Two fermions and an impurity in a one-dimensional trap

Two identical fermions A of mass 1 and an atom B of mass 2 move on a continuous line, each in a harmonic trap with ħ = ω = 1. Pairs repel by gδ(x − x′), with g(AB) = 10. E is the lowest level of odd parity of the internal motion, without the centre of mass's ½.

Bounds are rounded outwards (lower ones down, upper ones up). Gaps come from the printed numbers.

In mass-scaled coordinates this is a plane oscillator, where a pair of reduced mass μ makes a δ line of strength γ = g√μ: 10√(2/3) = 8.1650 for AB. Each ordering fills a wedge of angle φ, with cos²φ = (1/2) × (2/3)/1² = 1/3 (54.736°) for AAB and cos²φ = (2/3) × (2/3)/2² = 1/9 (70.529°) for ABA. Free levels are 2, 4, 4, 6, 6, 6, 8, 8, …, and hard cores on all three pairs give 1 + 180°/70.529° in ABA, so 2 ≤ E ≤ 3.553.

In the free state with (0, 1) quanta along and across AA, √π V = 2 × 8.1650 × 2/3 ≈ 10.887, so first order estimates 2 + 10.887/√π = 8.142, beyond even the hard-core value.

Weinstein weakens each line by letting it act on only n Hermite modes. With G their free resolvent, each negative eigenvalue of 1/γ + G(ε) is a level lifted above ε. Take ε = 3.29 and the mode x exp(−x²/2), which leaves 1.79 for the motion across. On one line G = Γ(−0.645)/2Γ(−0.145) = 0.25457. Between lines whose directions differ by θ, √π G = Σⱼ C(2j, j) 4⁻ʲ cos²ʲ⁻¹θ (cos²θ − 2j sin²θ)/(2j + 2 − ε):
AB and the other AB, θ = 180° − 70.529°: −√(1/9) × [−1/1.29 − (5/6)/0.71 − (31/216)/2.71 − (235/11664)/4.71 − 0.00263/6.71 + …], so the whole series gives G = 0.37736.
On the normalized difference of the AB modes, 1/γ + G = 0.12247 + 0.25457 − 0.37736 ≈ −0.00032. Of one free level under 3.29, none can stay, so E ≥ 3.29. At 3.34, 0.037 lifts zero of one, too few.

Rayleigh–Ritz with polynomials in each wedge's polar coordinates gives upper bounds. Gaps are relative to the shift from 2, about 1.35.
n | trial functions | lower | upper | gap | time
1 | hard cores | 3.29 | 3.56 | 20% | 40 ms
2 | 12 | 3.349 | 3.364 | 1.1% | 50 ms
4 | 40 | 3.35304 | 3.35355 | 0.038% | 50 ms
8 | 84 | 3.353453 | 3.353519 | 0.0049% | 60 ms
16 | 180 | 3.3535077 | 3.3535176 | 0.00073% | 0.098 s
32 | 288 | 3.3535159 | 3.3535176 | 0.00013% | 0.19 s
So 3.3535159 ≤ E ≤ 3.3535176.

The same methods enclose the other low levels of this symmetry.
level | free | bounds (lower at n = 8) | all cores hard
second | 4 | [4.188490, 4.188498] | 1 + 180°/54.736° ≈ 4.289 in AAB
third | 4 | [5.31103, 5.31131] | 3 + 180°/70.529° ≈ 5.552 in ABA
fourth | 6 | [6.175953, 6.175986] | 3 + 180°/54.736° ≈ 6.289 in AAB
fifth | 6 | [7.27421, 7.27497] | 5 + 180°/70.529° ≈ 7.552 in ABA
sixth | 6 | [7.375439, 7.375443] | 1 + 360°/54.736° ≈ 7.577 in AAB

Scaling all couplings:
g(AB) | lower at n = 16 | upper
1 | 2.4826489 | 2.4826496
5 | 3.1642392 | 3.1642466
20 | 3.454249 | 3.454261
100 | 3.533121 | 3.533134